Order of two Bloch levels at Γ in a square lattice with plane group p4

A particle in the infinite continuum has H = −∇² + V, with

V = −1.5 C₁ + 1.5 C₂
C₁ = cos 2x + cos 2y
C₂ = cos(2x + y) + cos(x − 2y)

Lengths are in units of a/2π and energies of (2πħ/a)²/2m, for a square of side a. Reciprocal vectors G = (h, j) have integer entries, and |G|² = h² + j².

At Bloch vector k = (0, 0), sector A is odd under (x, y) → (−y, x). Sector B is even under (−y, x). Bound their lowest levels, E_A and E_B, and Δ = E_B − E_A.

Bounds are rounded outwards (lower ones down, upper ones up). Percentages and bounds on Δ come from the printed numbers.

Term by term, V ≥ v = −(1.5×2 + 1.5×2) = −6.

Sector A has symmetrized waves of kinetic energy 1, 2, 4, …, of which ten are needed.

function | kinetic energy t | mean square
f₁ = cos x − cos y | 1 | 1
f₂ = sin x sin y | 2 | 1/4
f₃ = cos 2x − cos 2y | 4 | 1
f₄ = cos(2x + y) − cos(x − 2y) | 5 | 1
f₅ = cos(2x − y) − cos(x + 2y) | 5 | 1
f₆ = sin 2x sin 2y | 8 | 1/4
f₇ = cos 3x − cos 3y | 9 | 1
f₈ = cos(3x + y) − cos(x − 3y) | 10 | 1
f₉ = cos(3x − y) − cos(x + 3y) | 10 | 1
f₁₀ = cos(3x + 2y) − cos(2x − 3y) | 13 | 1

C₁f₁ = (1/2) f₁ − (1/2) f₄ − (1/2) f₅ + (1/2) f₇
C₂f₁ = −f₂ − (1/2) f₃ + f₆ + (1/2) f₈
Vf₁ = −0.75 f₁ − 1.5 f₂ − 0.75 f₃ + 0.75 f₄ + 0.75 f₅ + 1.5 f₆ − 0.75 f₇ + 0.75 f₈
C₁f₂ = −f₂ − (1/4) f₈ + (1/4) f₉
C₂f₂ = −(1/4) f₁ − (1/4) f₅ + (1/4) f₇ − (1/4) f₁₀
Vf₂ = −0.375 f₁ + 1.5 f₂ − 0.375 f₅ + 0.375 f₇ + 0.375 f₈ − 0.375 f₉ − 0.375 f₁₀

So f₁ has energy θ = 1 − 0.75 = 0.25, and squared couplings (after normalization) w₂ = 1.5²/4 = 0.5625, w₃ = 0.75² = 0.5625, w₄ = 0.75² = 0.5625, w₅ = 0.75² = 0.5625, w₆ = 1.5²/4 = 0.5625, w₇ = 0.75² = 0.5625 and w₈ = 0.75² = 0.5625. Orthogonal to f₁ and f₂, H ≥ t + v ≥ 4 − 6 = −2. So E = −2.39 is a lower bound if the Schur complement of H − E on f₁ and f₂ is nonnegative. Each other function lowers that by at most the product of its couplings over t + v − E, which leaves [[a, b], [b, c]], with
a = 2.64 − 0.5625/0.39 − 1.125/1.39 − 0.5625/4.39 − 0.5625/5.39 − 0.5625/6.39 ≥ 0.067
c = 1.4725 − 0.140625/1.39 − 0.140625/5.39 − 0.28125/6.39 − 0.140625/9.39 ≥ 1.286
|b| = |−0.375 + 0.28125/1.39 + 0.28125/5.39 − 0.28125/6.39| ≤ 0.165
As a > 0 and ac ≥ b², E_A ≥ −2.39. From above, f₁ + u f₂ has energy (0.25 − 0.75 u + 0.875 u²)/(1 + 0.25 u²), and u = 0.44 gives E_A ≤ 0.09.

Sector B starts at t = 0, 1, 2, …, of which nine are needed.

function | t | mean square
g₁ = 1 | 0 | 1
g₂ = cos x + cos y | 1 | 1
g₃ = cos 2x + cos 2y | 4 | 1
g₄ = cos(2x + y) + cos(x − 2y) | 5 | 1
g₅ = cos(2x − y) + cos(x + 2y) | 5 | 1
g₆ = cos 2x cos 2y | 8 | 1/4
g₇ = cos(3x − 2y) + cos(2x + 3y) | 13 | 1
g₈ = cos 4x + cos 4y | 16 | 1
g₉ = cos(4x + y) + cos(x − 4y) | 17 | 1

C₁g₁ = g₃
C₂g₁ = g₄
Vg₁ = −1.5 g₃ + 1.5 g₄
C₁g₃ = g₁ + 2 g₆ + (1/2) g₈
C₂g₃ = (1/2) g₂ + (1/2) g₅ + (1/2) g₇ + (1/2) g₉
Vg₃ = −1.5 g₁ + 0.75 g₂ + 0.75 g₅ − 3 g₆ + 0.75 g₇ − 0.75 g₈ + 0.75 g₉

Here θ = 0, and w₃ = 1.5² = 2.25 and w₄ = 1.5² = 2.25. Keeping g₁ and g₃, with E = −5.08 below 1 − 6:
a = 5.08 − 2.25/4.08 ≥ 4.528
c = 9.08 − 0.5625/0.08 − 0.5625/4.08 − 2.25/7.08 − 0.5625/12.08 − 0.5625/15.08 − 0.5625/16.08 ≥ 1.474
b = −1.5
As a > 0 and ac ≥ b², E_B ≥ −5.08. From above, g₁ + u g₃ has energy (−3 u + 4 u²)/(1 + u²), and u = 0.33 gives E_B ≤ −0.49.

So far −5.17 ≤ Δ ≤ 1.9, which leaves the order open. Now let P project on a sector's n functions of least kinetic energy, listed above or not. Ritz's upper bound ignores the rest. Schur's lower bound keeps the couplings to them, but lowers V to −6 among them. Aronszajn's lowers W = V + 6 ≥ 0 to WP(PWP)⁻¹PW, and also bounds the second level, which Temple's inequality needs.

sector | n | Ritz (upper) | Schur | Aronszajn | Temple | (upper − best lower)/splitting | time
A | 1 | 0.25 | −4.16 | −4.03 | no bound | 390% | 3 ms
A | 3 | −0.04 | −1.71 | −1.49 | no bound | 132% | 3 ms
A | 7 | −0.30 | −0.49 | −0.48 | −0.63 | 16% | 4 ms
A | 17 | −0.3840 | −0.3852 | −0.3852 | −0.3915 | 0.11% | 4 ms
A | 40 | −0.38489959 | −0.38490038 | −0.38490038 | −0.38491124 | 7.2×10⁻⁵% | 6 ms
B | 1 | 0.00 | −5.01 | −5.01 | no bound | 457% | 3 ms
B | 3 | −0.38 | −3.38 | −2.78 | no bound | 219% | 3 ms
B | 7 | −1.27 | −1.67 | −1.59 | −4.53 | 29% | 3 ms
B | 16 | −1.4735 | −1.4838 | −1.4830 | −1.6684 | 0.87% | 4 ms
B | 37 | −1.4814316 | −1.4814367 | −1.4814365 | −1.4816888 | 0.00045% | 5 ms

Hence −1.09653691 ≤ Δ ≤ −1.09653122, and B is lower. Among all the levels at this k (uncertified), E_A is band 3 and E_B is band 1.

First-order perturbation theory gives Δ = −0.25. Second order gives 0.25 − 0.5625/1 − 0.5625/3 − 1.125/4 − 0.5625/7 − 0.5625/8 − 0.5625/9 ≈ −0.994 for A, which is provably too low, by about 56% of |Δ|. For B it gives 0 − 2.25/4 − 2.25/5 ≈ −1.013, which is provably too high, by about 43% of |Δ|.

Against E_B ≈ −1.481, at n = 7 the Ritz value, −1.279, is 0.202 too high and the Schur bound, −1.666, is 0.185 too low. The omitted part of the state has mean kinetic energy 11 and mean potential −1.6 (uncertified), where the bound assumes −6. Giving every omitted function the least of their kinetic energies, 9, makes the Schur bound −1.795, which multiplies its error by 1.7.